A four-state model of the occupation of 2bg in trans-azomethane, bounded by hand

trans-Azomethane, C₂H₆N₂, has the SMILES C/N=N/C, whose order numbers its heavy atoms. The conformer taken has these (x, y, z) in Å and their images under x → −x and (y, z) → (−y, −z): C1 (0, 0.10, −1.80), N2 (0, −0.45, −0.43), H on C1 (−0.89, 0.73, −1.96), H on C1 (0, −0.73, −2.51). Take the Coulomb Hamiltonian Ĥ of 24 electrons (8 more are frozen) in 14 orbitals: 3ag² 3bu² 4ag² 4bu² 5bu² 5ag² 1au² 1bg² 6ag² 6bu² 2au² 7ag² of Hartree–Fock (RHF) in cc-pVDZ, and the lowest 2 of the 10 virtual combinations closest to the STO-3G space. A is the occupation of 2bg, the number of electrons in that orbital.

Keep only the RHF determinant Φ and the normalized parts 2au² → 2bg² of ĤΦ, 1au 2au → 2bg² of ĤΦ and 7ag² → 2bg² of ĤΦ. In that order, rounding defines a finite model. With rows separated by semicolons, the energy above Φ's, in 0.01 Eh, is
H = [0, 11, 11, 2; 11, 73, −16, 1; 11, −16, 105, 1; 2, 1, 1, 40],
and A = 0.1B, with
B = [0, 0, 0, 0; 0, 20, 0, 0; 0, 0, 20, 0; 0, 0, 0, 20].
Enclose ⟨B⟩ in the lowest eigenvector ψ of H, whose eigenvalue is E₀. Bounds are rounded outwards.

The bounds on s² and 2sΔ, and the second proof's energy U, are rounded up before they are used. Widths and the percentage come from the printed numbers.

Without its first row and column, H has Gershgorin discs that start at 73 − 16 − 1 = 56, 105 − 16 − 1 = 88 and 40 − 1 − 1 = 38. By interlacing, its second eigenvalue is at least β = 38. The discs of B give 0 ≤ B ≤ 20. A trial vector with mean energy U and variance σ² is within an angle of ψ whose sine s obeys s² ≤ σ²/(σ² + (β − U)²). If B has mean b and variance Δ² in it, splitting ψ along and across it gives b − 2sΔ − s²(b − 0) ≤ ⟨B⟩ ≤ b + 2sΔ + s²(20 − b).

Φ itself has U = b = 0, σ² = 11² + 11² + 2² = 246 and Δ² = 0. So s² ≤ 246/(246 + 38²) ≈ 0.146, 2sΔ ≤ 0, and ⟨B⟩ lies in [0.0, 3.0].

First-order perturbation theory gives (1, −11/73, −11/105, −2/40), and 20 times that rounds to v = (20, −3, −2, −1). Then v·v = 414, Hv = (−57, 32, 57, −5) and Bv = (0, −60, −40, −20), so U = −1345/414 ≈ −3.24879, σ² = 7547/414 − U² ≈ 7.6748, b = 280/414 ≈ 0.676 and Δ² = 5600/414 − b² ≈ 13.07. So s² ≤ 7.6748/(7.6748 + 41.249²) ≈ 0.00450, 2sΔ ≤ 0.486, and ⟨B⟩ lies in [0.1, 1.3].

Correcting each entry but the first by its residual over H_ii − U gives (20, −3 − 22.3/76.2, −2 − 50.5/108.2, −1 + 8.2/43.2), and 5 times that rounds to v = (100, −16, −12, −4). Then v·v = 10416, Hv = (−316, 120, 92, 12) and Bv = (0, −320, −240, −80), so U = −34672/10416 ≈ −3.328725, σ² = 122864/10416 − U² ≈ 0.71529, b = 8320/10416 ≈ 0.799 and Δ² = 166400/10416 − b² ≈ 15.34. So s² ≤ 0.71529/(0.71529 + 41.329²) ≈ 0.000419, 2sΔ ≤ 0.161, and ⟨B⟩ lies in [0.63, 0.97].

A second proof needs no gap. If H + λB − L is positive, its mean in ψ gives λ⟨B⟩ ≥ L − E₀ ≥ L − U, with U = −3.328 from the last v. Each L is just under the lowest eigenvalue of H + λB, found numerically, at the best of 12 round λ of each sign. For λ = 0.2 and L = −3.17 that matrix is [3.17, 11, 11, 2; 11, 80.17, −16, 1; 11, −16, 112.17, 1; 2, 1, 1, 47.17]. Eliminating from the last row up, exactly but shown rounded, leaves [3.0852, 10.9576, 10.9576; 10.9576, 80.1488, −16.0212; 10.9576, −16.0212, 112.1488], then [2.0146, 12.523; 12.523, 77.8601], and finally 2.0146 − 12.523²/77.8601 ≈ 0.0004. All pivots are positive, so ⟨B⟩ ≥ (−3.17 + 3.328)/0.2 = 0.79.

For λ = −0.2 and L = −3.526 that matrix is [3.526, 11, 11, 2; 11, 72.526, −16, 1; 11, −16, 104.526, 1; 2, 1, 1, 39.526]. Eliminating from the last row up, exactly but shown rounded, leaves [3.4248, 10.9494, 10.9494; 10.9494, 72.5007, −16.0253; 10.9494, −16.0253, 104.5007], then [2.2775, 12.6285; 12.6285, 70.0432], and finally 2.2775 − 12.6285²/70.0432 ≈ 0.0007. All pivots are positive, so ⟨B⟩ ≤ (−3.526 + 3.328)/(−0.2) = 0.99.

The second proof's interval is 1.7 times narrower than the first proof's best. Together they put ⟨B⟩ in [0.79, 0.97], and this model's ⟨A⟩ in [0.079, 0.097]. Diagonalization (uncertified) gives E₀ = −3.338, a second eigenvalue of 40.0 against β = 38, and ⟨B⟩ = 0.887, of whose size the width is 20%. With all ¹Ag states of these orbitals, ⟨A⟩ would be 0.10; the bounds cover neither the truncation nor the rounding.